Ground-state energy of soft matter in 6 dimensions with the flat-topped repulsion exp(−(r/1.06)⁴)

Identical classical particles lie in 6 dimensions at mean density 1, with the pair energy v(r) = exp(−(r/1.06)⁴). They may coincide. Bound e₀, the infimum of the energy per particle e over all periodic configurations, with any cell and any number of particles in it.

Bounds are rounded outwards (lower ones down, upper ones up). Unless stated otherwise, gaps come from the printed bounds, and shares of the gap are rounded so that they add up.

Poisson summation gives, for any smooth and rapidly falling radial h,
e = [ĥ(0) − h(0)]/2 + ½ Σ n (v − h)(r) + ½ Σ m ĥ(k),
where n is the mean number of partners at distance r, m ≥ 0 is the Bragg intensity at |k| > 0 (1 for each reciprocal vector of a lattice), and transforms use exp(−2πik·x). The first term is Cohn and Kumar's bound if h ≤ v and ĥ ≥ 0. Numerically v̂(0) = 9.745, and v̂ dips to −0.081 at k = 1.04, so h = v isn't allowed. The E₆* crystal has its first Bragg shell at 1.290, and putting that at the dip would take (1.290/1.04)⁶ = 3.6 particles per site.

The best trial crystal from a wider scan, and four of its rivals, with each pair on a site costing v(0) = 1. Both v and e use the unrounded r, and e covers all shells, with the tail bounded.
crystal | per site | first three r (n) on other sites | v(r) | e, at most
E₆ | 4 | 1.626 (288), 2.299 (1080), 2.816 (2880) | 0.00394, 2.4×10⁻¹⁰, <10⁻¹² | 2.068
E₆ | 3 | 1.55 (216), 2.192 (810), 2.684 (2160) | 0.0104, 1.2×10⁻⁸, <10⁻¹² | 2.120
E₆* | 4 | 1.594 (216), 1.953 (288), 2.521 (1728) | 0.00599, 9.98×10⁻⁶, <10⁻¹² | 2.149
E₆* | 3 | 1.52 (162), 1.861 (216), 2.403 (1296) | 0.0146, 7.45×10⁻⁵, 3.4×10⁻¹² | 2.194
D₆⁺ | 4 | 1.543 (128), 1.782 (240), 2.357 (768) | 0.0112, 0.000341, 2.4×10⁻¹¹ | 2.259
Thick alternating slabs of two crystals do better: E₆ with 4 per site (volume 0.97 per particle, e ≤ 2.135) and E₆ with 3 per site (volume 1.11 per particle, e ≤ 1.806). The lever rule gives them 11/14 and 3/14 of the particles, so e₀ ≤ 2.065.

A certificate of degree 3. With x = 0.6πr² and y = πk²/0.6, the transform takes x, x², x³ times e⁻ˣ to 3 − y, 12 − 8y + y², 60 − 60y + 15y² − y³ times 0.6^(−3) e⁻ʸ. So
h = (0.997 + 0.155x + 0.0334x² − 0.0164x³) e⁻ˣ has
ĥ = 0.6^(−3) (0.8788 + 0.5618y − 0.2126y² + 0.0164y³) e⁻ʸ.
Interval arithmetic proves h ≤ v and ĥ ≥ 0. It's nearly tight at r = 0 (v = 1.000, h = 0.9970), r = 1.63 (v = 0.003729, h = 0.003682) and k = 1.18 (ĥ = 9.4×10⁻⁵). With ĥ(0) = 4.0685 it gives e₀ ≥ 1.53.

Higher degrees, verified in the same way, with the best of five widths. Gaps are relative to the upper bound. The shells (uncertified) are the first with a weight over 0.001 in the relaxed optimum, the cheapest n, m ≥ 0 that obey Poisson's formula to that degree. No configuration need have them.
degree | x/πr² | r (n) | k (m) | lower bound | gap | seconds (for that width)
3 | 0.6 | 0 (1.76), 1.627 (348) | 1.177 (152) | 1.552 | 25% | 0.03
7 | 0.6 | 0 (2.32), 1.617 (301), 2.464 (2410) | 1.085 (91.1), 1.671 (872) | 1.832 | 11% | 0.04
15 | 0.6 | 0 (2.43), 1.616 (294), 2.393 (1672) | 1.071 (85.6), 1.587 (490) | 1.879 | 9.0% | 0.07
27 | 1 | 0 (2.44), 1.616 (294), 2.387 (1610) | 1.07 (85.3), 1.581 (468) | 1.882 | 8.9% | 0.1
Degree 41 gave no better verified bound. So 1.882 ≤ e₀ ≤ 2.065.

The gap, from unrounded values, shell by shell in the best trial state (within a slab, m is multiplied by its density):
crystal, per site | shell | n or m | share of gap
E₆, 4 | r = 0 | 3 | under 0.1%
E₆, 4 | r = 1.618 | 288 | under 0.1%
E₆, 4 | k = 1.009 | 55.7 | 30.0%
E₆, 4 | k = 1.236 | 74.2 | 37.6%
E₆, 3 | r = 0 | 2 | under 0.1%
E₆, 3 | r = 1.577 | 216 | 3.1%
E₆, 3 | k = 1.036 | 48.6 | 2.0%
E₆, 3 | k = 1.268 | 64.9 | 8.6%
The density difference between the slabs, which is intensity near k = 0, supplies 4.0%. Farther shells supply 14.7%.

The last h also proves e₀ ≥ 2.382ρ − 0.5 at every density ρ. If no two particles are closer than r₀, h ≤ v is only needed beyond it, and degree 41 gives e ≥ 1.903 for r₀ = 0.1, e ≥ 1.967 for r₀ = 0.2 and e ≥ 2.075 for r₀ = 0.3. So no configuration that keeps all particles 0.3 apart can reach e₀.